Intermediate Hamiltonians for a sum of inverse powers

In the continuum in three dimensions, H = −∇² + V(r) (ħ = 1, mass ½), with V(r) = −6/r + 0.5/r³. Bound the lowest level E with ℓ = 2 and with ℓ = 3, by splitting off a solvable Coulomb Hamiltonian H₀ and projecting the rest on N functions. Errors, in brackets, are relative to the binding energy.

Bounds are rounded outwards (lower ones down, upper ones up), and the Sturmians' κ and Z in the safe direction. Errors come from the printed numbers.

Write H = H₀ + W with W > 0. By Cauchy–Schwarz, W ≥ Σ|i⟩(B⁻¹)ᵢⱼ⟨j| for any N functions, where Bᵢⱼ = ⟨i|1/W|j⟩. Bazley takes H₀'s lowest eigenstates, so the levels are bounded below by those of an N×N matrix, but capped at the first level of H₀ that is left out. Ritz's upper bound uses ⟨i|W|j⟩ in place of B⁻¹. Integrals and eigenvalues are enclosed in interval arithmetic, and errors are measured from the middle of a validated node count's interval. The tables give that matrix's lowest eigenvalue, the cap, and the resulting bounds.

For ℓ = 2, −0.9694923 < E < −0.9694922, and the next level is between −0.5497 and −0.5496. The base potential −6/r leaves W = 0.5/r³. H₀'s levels begin −1, −9/16 and −0.36, and its first two reduced radial functions are r³e^(−r) and (1 − r/4)r³e^(−3r/4). In the first, ⟨1/W⟩ = 126, whose inverse 0.00793651 replaces ⟨W⟩ = 1/30 ≈ 0.0333333. For N = 2, with normalized functions, B ≈ [[126.000, −159.087], [−159.087, 970.667]] and B⁻¹ ≈ [[0.0100074, 0.00164015], [0.00164015, 0.00129903]].
N | matrix's lowest | cap | lower | Ritz | lower, next level
1 | −0.9921 | −9/16 | −0.993 (2.4%) | −0.9666 (0.30%) | −0.563 (2.4%)
2 | −0.9900 | −0.36 | −0.990 (2.1%) | −0.9675 (0.21%) | −0.562 (2.2%)
3 | −0.9891 | −1/4 | −0.990 (2.1%) | −0.9677 (0.18%) | −0.561 (2.1%)
4 | −0.9886 | −9/49 | −0.989 (2.0%) | −0.9678 (0.17%) | −0.561 (2.1%)
6 | −0.9881 | −1/9 | −0.989 (2.0%) | −0.9679 (0.16%) | −0.561 (2.1%)

The deeper base −17/r, tuned for N = 6, has the levels −289/36, −289/64 and −2.89. In its lowest state, ⟨1/W⟩ ≈ 0.1086403, whose inverse 9.20469 replaces ⟨W⟩ = 72233/6480 ≈ 11.1471. For N = 2, with normalized functions, B ≈ [[0.1086403, −0.03701588], [−0.03701588, 0.2225030]] and B⁻¹ ≈ [[9.75778, 1.62332], [1.62332, 4.76438]].
N | matrix's lowest | cap | lower | Ritz | lower, next level
1 | 1.177 | −289/64 | −4.52 (366%) | 3.12 (422%) | −4.52 (722%)
2 | −0.7949 | −2.89 | −2.89 (198%) | −0.698 (28%) | −2.89 (426%)
3 | −0.96328 | −289/144 | −2.01 (107%) | −0.957 (1.3%) | −2.01 (266%)
4 | −0.969604 | −289/196 | −1.475 (52%) | −0.96925 (0.025%) | −1.475 (168%)
6 | −0.969623 | −289/324 | −0.96963 (0.014%) | −0.96929 (0.021%) | −0.892 (62%)
The cap sets the lower bound on E at N = 1, 2, 3 and 4.

Bound Coulomb states are not complete, but the Sturmians Sₙ, which are r³ e^(−κr) times Laguerre polynomials orthonormal in the weight 1/r, are. With a base −Z/r, they make H₀ + κ² diagonal, with entries 2κ(n + 3) − Z for n = 0, 1, …. Projecting W on Sₙ/r then proves E ≥ −κ² if that diagonal plus B⁻¹ is positive, and no omitted entry is negative. Any Z ≥ 6 keeps W positive, and Z is taken about as large as the omitted entries allow. The Ritz column uses its own κ, at which −κ² is its result. For N = 1, κ = 0.98499 and Z = 7.8 give the entries −1.89006 and 0.07992, and B⁻¹ ≈ 1.89007 lifts the first to 0.000010. For N = 2, κ = 0.984726 and Z = 9.8 give the entries −3.891644, −1.922192 and 0.04726. Then B ≈ [[0.25687199, −0.0048413786], [−0.0048413786, 0.25530592]], and the sum [[0.0027375, 0.073849], [0.073849, 1.9961]] has determinant 0.000011.
N | κ | Z | lower | Sturmian Ritz | time
1 | 0.98499 | 7.8 | −0.97021 (0.074%) | −0.9679 (0.16%) | 90 ms
2 | 0.984726 | 9.8 | −0.96969 (0.020%) | −0.96898 (0.053%) | 0.2 s
3 | 0.984667 | 11.8 | −0.969570 (0.0080%) | −0.96924 (0.026%) | 0.3 s
4 | 0.984648 | 13.7 | −0.969532 (0.0041%) | −0.96936 (0.014%) | 0.5 s
6 | 0.9846351 | 17 | −0.969507 (0.0015%) | −0.969447 (0.0047%) | 1.0 s
From below, three Sturmians beat the best result with six bound states.

For ℓ = 3, −0.55759331 < E < −0.55759330, and the next level is between −0.35749 and −0.35748. With the base −6/r, H₀'s levels begin −9/16, −0.36 and −1/4, and its first two reduced radial functions are r⁴e^(−3r/4) and (1 − 3r/20)r⁴e^(−3r/5). In the first, ⟨1/W⟩ = 1760/3 ≈ 586.6667, whose inverse 0.00170455 replaces ⟨W⟩ = 9/1792 ≈ 0.00502232. For N = 2, with normalized functions, B ≈ [[586.667, −641.734], [−641.734, 3208.33]] and B⁻¹ ≈ [[0.00218195, 0.000436435], [0.000436435, 0.000398985]].
N | matrix's lowest | cap | lower | Ritz | lower, next level
1 | −0.56080 | −0.36 | −0.5608 (0.58%) | −0.55747 (0.022%) | −0.3600 (0.70%)
2 | −0.56032 | −1/4 | −0.5604 (0.50%) | −0.557520 (0.013%) | −0.3597 (0.62%)
3 | −0.56010 | −9/49 | −0.5601 (0.45%) | −0.557533 (0.011%) | −0.3595 (0.56%)
4 | −0.55997 | −9/64 | −0.5600 (0.43%) | −0.557539 (0.0097%) | −0.3594 (0.54%)
6 | −0.55984 | −0.09 | −0.5599 (0.41%) | −0.557545 (0.0087%) | −0.3593 (0.51%)

The deeper base −14/r, tuned for N = 6, has the levels −49/16, −1.96 and −49/36. In its lowest state, ⟨1/W⟩ ≈ 0.318071, whose inverse 3.14395 replaces ⟨W⟩ = 2737/768 ≈ 3.56380. For N = 2, with normalized functions, B ≈ [[0.318071, −0.0957150], [−0.0957150, 0.560343]] and B⁻¹ ≈ [[3.31432, 0.566135], [0.566135, 1.88133]].
N | matrix's lowest | cap | lower | Ritz | lower, next level
1 | 0.0815 | −1.96 | −1.96 (252%) | 0.51 (191%) | −1.96 (448%)
2 | −0.5032 | −49/36 | −1.362 (144%) | −0.472 (15%) | −1.37 (283%)
3 | −0.55600 | −1 | −1.000 (79%) | −0.5543 (0.59%) | −1.000 (180%)
4 | −0.55760315 | −49/64 | −0.766 (37%) | −0.557570 (0.0042%) | −0.766 (114%)
6 | −0.5576054 | −0.49 | −0.557606 (0.0023%) | −0.557575 (0.0033%) | −0.490 (37%)
The cap sets the lower bound on E at N = 1, 2, 3 and 4.

With Sturmians, the entries are 2κ(n + 4) − Z. For N = 1, κ = 0.746742 and Z = 7.4 give the entries −1.426064 and 0.06742, and B⁻¹ ≈ 1.4260694 lifts the first to 5.4×10⁻⁶. For N = 2, κ = 0.7467259 and Z = 8.9 give the entries −2.9261928, −1.432741 and 0.0607108. Then B ≈ [[0.341727997, −0.00215282279], [−0.00215282279, 0.341019597]], and the sum [[0.000227571, 0.0184742], [0.0184742, 1.49976]] has determinant 5.8×10⁻⁹.
N | κ | Z | lower | Sturmian Ritz | time
1 | 0.746742 | 7.4 | −0.557624 (0.0055%) | −0.557532 (0.011%) | 0.1 s
2 | 0.7467259 | 8.9 | −0.5575996 (0.0011%) | −0.557575 (0.0033%) | 0.3 s
3 | 0.7467232 | 10.4 | −0.5575956 (0.00041%) | −0.5575865 (0.0012%) | 0.4 s
From below, two Sturmians beat the best result with six bound states.